Testing six moments of three qubits

X, Y, Z are Pauli matrices. Does any state have these means?
  (a) ⟨Z₂⟩ = 0.3, ⟨X₂X₃⟩ = 0.7, ⟨Y₂Y₃⟩ = 0.5, ⟨Z₁Z₃⟩ = −0.7, ⟨Z₂Z₃⟩ = −0.6, ⟨Z₁Z₂Z₃⟩ = −0.1
  (b) ⟨Z₂⟩ = −0.7, ⟨X₂X₃⟩ = 0.7, ⟨Y₂Y₃⟩ = −0.3, ⟨Z₁Z₃⟩ = −0.4, ⟨Z₂Z₃⟩ = 0.5, ⟨Z₁Z₂Z₃⟩ = 0.5
  (c) ⟨Z₂⟩ = 0.4, ⟨X₂X₃⟩ = 0.4, ⟨Y₂Y₃⟩ = −0.4, ⟨Z₁Z₃⟩ = −0.2, ⟨Z₂Z₃⟩ = 0.8, ⟨Z₁Z₂Z₃⟩ = −0.4
  (d) ⟨Z₂⟩ = 0.8, ⟨X₂X₃⟩ = 0.2, ⟨Y₂Y₃⟩ = −0.3, ⟨Z₁Z₃⟩ = −0.1, ⟨Z₂Z₃⟩ = −0.3, ⟨Z₁Z₂Z₃⟩ = −0.6

(a) For A = x₁ + x₂·Z₂ + x₃·X₂X₃ + x₄·Z₁Z₃ + x₅·Y₂Y₃ with real x, every state has ⟨A†A⟩ = xᵀMx ≥ 0. Here Mᵢⱼ is the real part of ⟨Oᵢ†Oⱼ⟩, for the operators O in A:
  M₁₁ = 1; M₁₂ = ⟨Z₂⟩; M₁₃ = ⟨X₂X₃⟩; M₁₄ = ⟨Z₁Z₃⟩; M₁₅ = ⟨Y₂Y₃⟩
  M₂₂ = 1; M₂₃ = 0; M₂₄ = ⟨Z₁Z₂Z₃⟩; M₂₅ = 0
  M₃₃ = 1; M₃₄ = 0; M₃₅ = −⟨Z₂Z₃⟩
  M₄₄ = 1; M₄₅ = 0
  M₅₅ = 1
With the given numbers, M = [[1, 0.3, 0.7, −0.7, 0.5], [0.3, 1, 0, −0.1, 0], [0.7, 0, 1, 0, 0.6], [−0.7, −0.1, 0, 1, 0], [0.5, 0, 0.6, 0, 1]]. No principal 2 × 2 minor is negative. Completing squares,
  10xᵀMx = (1/10)(3x₁ + 10x₂ − x₄)² + (1/990)(−67x₁ + 99x₄)² + (1/10)(7x₁ + 10x₃ + 6x₅)² + (1/10)(x₁ + 8x₅)² − (43/99)x₁².

The squared forms are independent, so a negative coefficient makes xᵀMx negative for some x, and no state has these means. For example, A = 3 − Z₂ − 2X₂X₃ + 2Z₁Z₃ demands 18 − 6⟨Z₂⟩ − 12⟨X₂X₃⟩ + 12⟨Z₁Z₃⟩ − 4⟨Z₁Z₂Z₃⟩ ≥ 0, but 18 − 6·0.3 − 12·0.7 + 12·(−0.7) − 4·(−0.1) = −0.2.

(b) With the given numbers, M = [[1, −0.7, 0.7, −0.4, −0.3], [−0.7, 1, 0, 0.5, 0], [0.7, 0, 1, 0, −0.5], [−0.4, 0.5, 0, 1, 0], [−0.3, 0, −0.5, 0, 1]]. Completing squares,
  10xᵀMx = (1/10)(−7x₁ + 10x₂ + 5x₄)² + (1/30)(−x₁ + 15x₄)² + (1/10)(7x₁ + 10x₃ − 5x₅)² + (1/6)(x₁ + 3x₅)² + 6x₅².

No square has a negative coefficient, which proves nothing by itself. But the means are those of |↑↑↑⟩ + 3|↑↓↓⟩ + |↓↑↑⟩ − |↓↑↓⟩ − 2|↓↓↑⟩ + 2|↓↓↓⟩ (with Z = 1 on ↑), of squared norm 20.

(c) With the given numbers, M = [[1, 0.4, 0.4, −0.2, −0.4], [0.4, 1, 0, −0.4, 0], [0.4, 0, 1, 0, −0.8], [−0.2, −0.4, 0, 1, 0], [−0.4, 0, −0.8, 0, 1]]. Completing squares,
  5xᵀMx = (1/5)(2x₁ + 5x₂ − 2x₄)² + (1/105)(−x₁ + 21x₄)² + (1/5)(2x₁ + 5x₃ − 4x₅)² + (1/45)(−2x₁ + 9x₅)² + (208/63)x₁².

The means pass, and are those of 2|↑↑↑⟩ + |↑↑↓⟩ − |↑↓↓⟩ + 3|↓↑↑⟩ + |↓↓↑⟩ + 2|↓↓↓⟩, of squared norm 20.

(d) With the given numbers, M = [[1, 0.8, 0.2, −0.1, −0.3], [0.8, 1, 0, −0.6, 0], [0.2, 0, 1, 0, 0.3], [−0.1, −0.6, 0, 1, 0], [−0.3, 0, 0.3, 0, 1]]. Completing squares,
  10xᵀMx = (2/5)(4x₁ + 5x₂ − 3x₄)² + (1/160)(19x₁ + 32x₄)² + (1/10)(2x₁ + 10x₃ + 3x₅)² + (1/910)(−36x₁ + 91x₅)² − (1399/2912)x₁².

No state has these means: A = 3 − 4Z₂ − X₂X₃ − 2Z₁Z₃ + Y₂Y₃ demands 31 − 24⟨Z₂⟩ − 6⟨X₂X₃⟩ − 12⟨Z₁Z₃⟩ + 6⟨Y₂Y₃⟩ + 16⟨Z₁Z₂Z₃⟩ + 2⟨Z₂Z₃⟩ ≥ 0, but 31 − 24·0.8 − 6·0.2 − 12·(−0.1) + 6·(−0.3) + 16·(−0.6) + 2·(−0.3) = −0.2.